Quantum Max Cut on a tree with 4 vertices, with weights

On 4 qubits, hᵢⱼ = (1 − SWAPᵢⱼ)/2 projects on a singlet. Bound the top eigenvalue λ of Σ w hᵢⱼ over the 3 edges:
w = 2 on 2–3
w = 1 on 1–2, 3–4

Bounds are rounded outwards (lower ones down, upper ones up). Percentages come from the printed bounds, and the share of λ that the matching achieves is rounded down.

Any state's score bounds λ from below. A maximum cut, {1,3} | {2,4}, takes every edge, and scores 4/2 as a product state. Singlets on the matching 2–3 leave 1/4 on the other edges, and score 2 + 2/4 = 2.5.

From above, a star of d edges has Σh ≤ (d+1)/2, so the positive parts of 2⟨h⟩ − 1 form a fractional matching. Its dual, yᵢ + yⱼ ≥ w with y = 1 on {2,3} (0 elsewhere), gives λ ≤ (4 + 2)/2 = 3.

Squares of Hermitian operators are nonnegative, and expand by h² = h and {hᵢⱼ, hᵢₖ} = (hᵢⱼ + hᵢₖ − hⱼₖ)/2. Images are under (1 4)(2 3).
  (3 − 2(h₁₂ + h₂₃))² = 9 − 6(h₁₂ + h₂₃) − 2h₁₃, weight 1, 2 images
The weighted sum is ≥ 0, with constant 2×9 = 18. Dropping non-edges, each coefficient of −h should reach 6w:
  1–2, 3–4: 6
  2–3: 2×6 = 12
So λ ≤ 18/6 = 3.

An eigenstate of total spin 0 attains this, so λ = 3 exactly. At level k of a hierarchy, a semidefinite program finds the best sum of squares of degree-k polynomials in Paulis or swaps:
  Pauli level 1 (4 moments): λ ≤ 4.0001, 33% off
  swap level 1 (7 moments): λ ≤ 3.00001, <0.001% off

Total spin 2 scores 0. For each lower total spin S, the top eigenvalue, and its bound from swap level 1 with ⟨hS²⟩ = S(S+1)⟨h⟩ imposed:
  S = 1, irrep [3,1], dimension 4 − 1 = 3: x/2 ≈ 2.618, where x² − 6x + 4 = 0; bound 2.619
  S = 0, irrep [2,2], dimension 6 − 4 = 2: 3; bound 3.001
Only S = 0 has a bound reaching λ.

By the printed squares alone, the matching achieves 2.5/3 ≥ 83.3% of λ.